The third [3,1]D level of four electrons on a many-valley donor of charge 4, by projecting the repulsion

In an isotropic effective-mass model, four electrons with spin and valley labels are bound to a fixed charge Z = 4. In the continuum and in effective hartree, H = Σᵢ(pᵢ²/2 − 4/rᵢ) + Σᵢ<ⱼ 1/rᵢⱼ. The sector [3,1]D has an orbital function of Young symmetry [3,1] (three electrons can share an orbital, but not four), L = 2 and even parity, with multiplets at E₁ ≤ E₂ ≤ …. Enclose E₃.

Bounds and ranges are rounded outwards (lower ends down, upper ends up), with levels without repulsion and the blocks' levels rounded down. The shares kept and each step's gap come from the printed numbers.

Without repulsion the orbitals lie at −8/n², and [3,1]D begins with 1s³3d at −24.889; 1s³4d at −24.5; 1s³5d at −24.32; 1s³6d at −24.223. So E₃ ≥ −24.32. As Z → ∞ the third level becomes 1s³5d. The hydrogenic Slater integrals of 1s³5d, in units of Z, are F⁰ = 5/8 for 1s²; F⁰ = 402821/10077696, G² = 99875/272097792 for 1s5d.

For a projector P on pair functions, Cauchy–Schwarz gives 1/r₁₂ ≥ P(P r₁₂ P)⁻¹P (Bazley). With a single function this replaces ⟨1/r₁₂⟩ by 1/⟨r₁₂⟩. At Z = 4 the six pairs of 1s³5d [3,1]D are:
pair | number | ⟨1/r₁₂⟩ | ⟨r₁₂⟩ | share kept
1s² [2]S | 3 | F⁰ = 2.500 | 0.5469 | 73%
1s5d [1,1]D | 2 | F⁰ − G²/5 = 0.1596 | 8.635 | 73%
1s5d [2]D | 1 | F⁰ + G²/5 = 0.1602 | 8.635 | 72%
Summed over pairs, that keeps 5.83 of a repulsion of 7.98.

Let P cover all pairs from 1s, 3d–5d, so that an electron outside this set feels no repulsion. Lower all omitted orbitals of each l to the first of them, written for instance ≥6d (Fox). This comparison Hamiltonian splits into blocks. The inner block, with all four in the set, has 255 states, starting at −18.565, −18.459 and −18.006. The others have infinitely degenerate levels. Here are the lowest few, one for each symmetry of the core, which is named by its largest component:
1s³ [3]S + ≥6d: −18.515 − 8/36 ≥ −18.738
1s² [2]S + ≥2p, ≥2p: −14.172 − 8/4 − 8/4 ≥ −18.172
1s²4d [2,1]D + ≥2s: −14.397 − 8/4 ≥ −16.397
1s²4d [3]D + ≥2s: −14.397 − 8/4 ≥ −16.397
The first undercuts −18.006, so E₃ ≥ −18.738.

Next we add hydrogenic shells or compact orbitals r^(l+j) exp(−8r), j = 0, 1, …, whose one-electron levels are also replaced by lower bounds. Compact (1,1) means one s and one p in all. At each step E₃ lies above the lesser of the two block columns, and below full CI in the same orbitals, all verified in interval arithmetic. Gaps are relative to 7.013, the best CI energy's rise above −24.32, and times leave out the integrals and the other moves.
step | added | states | inner block's third level | lowest other block | CI | gap | seconds | other moves tried, and their gaps
1 | 1s, 3d–5d | 255 | −18.006 | [3]S + ≥6d at −18.738 | −15.686 | 44% | 0.3 | –
2 | compact (1,1) | 467 | −17.385 | [3]S + ≥6d at −18.112 | −15.970 | 31% | 0.2 | 6d–7d: 31%
3 | 6d–7d | 2310 | −17.875 | [3]S + ≥8d at −18.014 | −16.760 | 18% | 0.5 | compact (2,2,1): 21%
4 | compact (2,2,1) | 6156 | −17.548 | [2]S + ≥2p, ≥2p at −17.740 | −17.078 | 9.4% | 1.1 | 8d–9d: 17%
5 | compact (3,3,2,1) | 18504 | −17.422 | [2]S + ≥2p, ≥2p at −17.704 | −17.208 | 7.1% | 3.5 | 2p, 8d–9d: 7.4%
6 | 2p, 8d–9d | 43539 | −17.452 | [3]S + ≥10d at −17.514 | −17.249 | 3.8% | 9.2 | –
7 | compact (5,4,3,2) | 99057 | −17.403 | [3]S + ≥10d at −17.465 | −17.307 | 2.3% | 22 | –
Step 3 moves the limiting block's ≥6d to ≥8d, worth 8(1/36 − 1/64) = 0.0972, and the bound, now set by [3]S + ≥8d, gains 0.098. Step 6 moves the limiting block's ≥2p to ≥3p for two electrons, worth 8(1/4 − 1/9 + 1/4 − 1/9) = 2.22, and the bound, now set by [3]S + ≥10d, gains 0.190. The block [3]S + ≥10d still limits the last step. Further shells weren't added, within the limits set on the ladder. Thus −17.465 ≤ E₃ ≤ −17.307, from step 7.

These diagnostics are uncertified, and use unrounded values. The last CI state's repulsion of 6.10 comes mainly from the pair symmetries below. The fourth column is the share that the projection misses in each step's own CI state, or a dash if that has no such pairs. The last is how far the third inner level, whichever state that then is, falls if this symmetry's repulsion is dropped.
symmetry | pairs | repulsion | missed at steps 1–7 | fall
[2]S | 2.99 | 5.92 | 27%, 6.7%, 6.7%, 2.7%, 1.8%, 1.8%, 1.4% | 6.62
[1,1]D | 2.00 | 0.110 | 21%, 21%, 1.5%, 1.6%, 1.6%, 0.34%, 0.35% | 0.164
[2]D | 1.00 | 0.0557 | 21%, 22%, 1.5%, 1.6%, 1.6%, 0.40%, 0.39% | 0.0628
[2]P° | 0.01 | 0.0134 | –, 21%, 21%, 7.1%, 3.5%, 3.4%, 2.7% | 0.0155
In all 0.083 is missed, 99% of it in [2]S pairs, against a last gap of 0.158 that includes a drop of 0.062 to the block [3]S + ≥10d. Traces aside, the CI state (in brackets, the inner block's) has 2.993 (2.994) s, 0.006 (0.006) p and 1.000 (1.000) d electrons, and in unscreened orbitals it includes 39% (35%) 1s³8d, 25% (30%) 1s³9d, 17% (16%) 1s³6d and 7.2% (6.3%) 1s³4d.

The [3,1]D continuum starts at the lowest [3]S level of three electrons, which a separate calculation puts in [−17.30, −17.29]. So E₃ is bound by 0.007 to 0.175. Step 7's other eigenvalues put E₁ in [−17.465, −17.345] and E₂ in [−17.465, −17.321]. With the inner block's next level in place of its third, the best step gives only E₄ ≥ −17.465, which proves no gap above E₃.

Beyond first order, Δ = E₃ + (38/25)Z² − 1.99484Z lies in [−1.125, −0.966]. Projection and CI at other charges give:
Z = 6 (1s, 3d–7d + 14 compact): E₃ in [−43.989, −43.723], Δ in [−1.239, −0.972]
Z = 10 (1s, 3d–7d + 14 compact): E₃ in [−133.349, −133.020], Δ in [−1.298, −0.968]